Contact forces on a line: energy bounds for AAB, ABB and AABB with masses 3 : 1

Particles on a continuous line, at zero total momentum, have H = Σpᵢ²/2mᵢ − Σgᵢⱼ δ(xᵢ − xⱼ), with ħ = 1, masses m_A = 3 and m_B = 1, and couplings g_AA = 0, g_AB = 1 and g_BB = 0. Like particles are bosons. Bound the bottom E of the spectrum of AAB, ABB and AABB, and test its stability.

Bounds given as decimals are rounded outwards (lower ones down, upper ones up), and decimal values of ε down. Percentages come from the printed numbers.

Pairs. If the kinetic energy is shared out as Σaᵢⱼpᵢⱼ², with pᵢⱼ conjugate to xᵢ − xⱼ, each attractive pair contributes at least −g²/4a. With μ the reduced mass, the naive a = 1/[2μ(N − 1)], for N particles, drops the pairs' overall motion, and Hall and Post's a = (mᵢ + mⱼ)/(2μΣm) does not. Their optimized version also mixes spectators' momenta into each pᵢⱼ (particles are numbered alphabetically). Percentages are gaps to the best upper bound, relative to its size.
For AAB, the attractive pairs AB get a = 1/3 and E ≥ 2 × (−3/4) = −3/2 (79%), or a = 8/21 and E ≥ 2 × (−21/32) = −21/16 (56%). With p₁₃ = (p₁ − p₃)/2 − (3/62)p₂, the shares can be a = 0.55366, rounded down, and E ≥ −0.9031 (7.6%).
For ABB, the attractive pairs AB get a = 1/3 and E ≥ 2 × (−3/4) = −3/2 (98%), or a = 8/15 and E ≥ 2 × (−15/32) = −15/16 (24%). With p₁₂ = (p₁ − p₂)/2 + (22/59)p₃, the shares can be a = 0.65596, rounded down, and E ≥ −0.7623 (0.85%).
For AABB, the attractive pairs AB get a = 2/9 and E ≥ 4 × (−9/8) = −9/2 (136%), or a = 1/3 and E ≥ 4 × (−3/4) = −3 (58%). With p₁₃ = (p₁ − p₃)/2 + (7/88)p₂ + (41/176)p₄, the shares can be a = 0.4650, rounded down, and E ≥ −2.151 (13%).

Orderings. Cut space into the orderings of the particles, and split each contact's g into shares y and y′ for the two orderings that meet there. In one ordering, give the particles numbers u that step up by y from left to right. Completing the squares |∂ᵢΨ + 2mᵢuᵢΨ|², with Σmu shifted to 0, absorbs those shares and leaves the energy ε = −2[Σmu² − (Σmu)²/Σm], so E ≥ min ε. One choice is y = g/2. Another is Barta's, 2mᵢuᵢ = −∂ᵢ ln ψ for ψ = exp(−Σκᵢⱼ|xᵢ − xⱼ|) with κ = μg, and then ε is ψ's local energy. Mirror images are counted together.
For AAB, κ = 0 (AA) and 3/4 (AB).
ordering | ε for y = g/2 | 2mu from ψ | its ε
AAB | −3/7 | −3/4, −3/4, 3/2 | −21/16
ABA | −3 | −3/4, 0, 3/4 | −3/16
Halving is limited by ABA, where u = (0, 1/2, 1) and E ≥ −2[13/4 − (7/2)²/7] = −3 (257%). Barta's choice is limited by AAB, and gives E ≥ −21/16 (56%).
For ABB, κ = 3/4 (AB) and 0 (BB).
ordering | ε for y = g/2 | 2mu from ψ | its ε
ABB | −3/5 | −3/2, 3/4, 3/4 | −15/16
BAB | −1 | −3/4, 0, 3/4 | −9/16
Halving is limited by BAB, where u = (0, 1/2, 1) and E ≥ −2[7/4 − (5/2)²/5] = −1 (32%). Barta's choice is limited by ABB, and gives E ≥ −15/16 (24%).
For AABB, κ = 0 (AA), 3/4 (AB) and 0 (BB).
ordering | ε for y = g/2 | 2mu from ψ | its ε
AABB | −3/4 | −3/2, −3/2, 3/2, 3/2 | −3
ABAB | −19/4 | −3/2, 0, 0, 3/2 | −3/2
ABBA | −3 | −3/2, 0, 0, 3/2 | −3/4
BAAB | −1 | −3/2, 0, 0, 3/2 | −9/4
Halving is limited by ABAB, where u = (0, 1/2, 1, 3/2) and E ≥ −2[11/2 − 5²/8] = −19/4 (150%). Barta's choice is limited by AABB, and gives E ≥ −3 (58%).

Best shares. Maximizing min ε, with y + y′ ≥ g at each contact, is a convex problem, whose solution is rounded here. The last column compares its multipliers with the orderings' probabilities in the best one-term trial state, each rounded so that they add up to 1. For AAB:
ordering | y | ε | probability
AAB | 0, 0.73 | −0.9136 | 0.726 / 0.629
ABA | 0.27, 0.27 | −0.8748 | 0.274 / 0.371
So E ≥ −0.9136, and with six decimals in y, E ≥ −0.9029 (7.5%, 0.05 s).
For ABB:
ordering | y | ε | probability
ABB | 0.564, 0 | −0.7635 | 0.564 / 0.530
BAB | 0.436, 0.436 | −0.7604 | 0.436 / 0.470
So E ≥ −0.7635, and with six decimals in y, E ≥ −0.7622 (0.83%, 0.01 s).
For AABB:
ordering | y | ε | probability
AABB | 0, 0.81, 0 | −1.969 | 0.311 / 0.247
ABAB | 0.3, 0.19, 0.6 | −1.952 | 0.333 / 0.371
ABBA | 0.4, 0, 0.4 | −1.920 | 0.100 / 0.144
BAAB | 0.7, 0, 0.7 | −1.960 | 0.256 / 0.238
So E ≥ −1.969, and with six decimals in y, E ≥ −1.956 (2.8%, 0.02 s).

Upper bounds. The state exp(−Σ c × gap between neighbours) is continuous if each rate c depends only on the two groups that the gap separates, and an ordering then has weight Π1/c, as does its mirror image.
For AAB, ψ has c = 3/4 (A|AB) and 3/2 (B|AA), and the weighted mean of its ε gives E ≤ −3/4. Rates (1.1, 1.3) give −0.8223, and a sum of six such terms gives −0.8397 (0.3 s).
For ABB, ψ has c = 3/2 (A|BB) and 3/4 (B|AB), and the weighted mean of its ε gives E ≤ −3/4. Rates (1.4, 0.79) give −0.7540, and a sum of six such terms gives −0.7559 (0.1 s).
For AABB, ψ has c = 3/2 (A|ABB), 3/2 (B|AAB), 3 (AA|BB) and 3/2 (AB|AB), and the weighted mean of its ε gives E ≤ −9/5. Rates (1.8, 1.4, 2.7, 1.8) give −1.879, and a sum of six such terms gives −1.903 (2.2 s).

Result. The same method bounds the fragments, whose energies are the break-up thresholds. For AAB, −0.9029 ≤ E ≤ −0.8397. The thresholds obey E(AB) ≥ −3/8 and E(AA) ≥ 0, so AAB is stable by at least 0.46. For ABB, −0.7622 ≤ E ≤ −0.7559. The thresholds obey E(AB) ≥ −3/8 and E(BB) ≥ 0, so ABB is stable by at least 0.38. For AABB, −1.956 ≤ E ≤ −1.903. The thresholds obey E(AAB) ≥ −0.903, E(ABB) ≥ −0.763, E(AB) + E(AB) ≥ −0.750 and E(BB) + E(AA) ≥ 0, so AABB is stable by at least 1.0.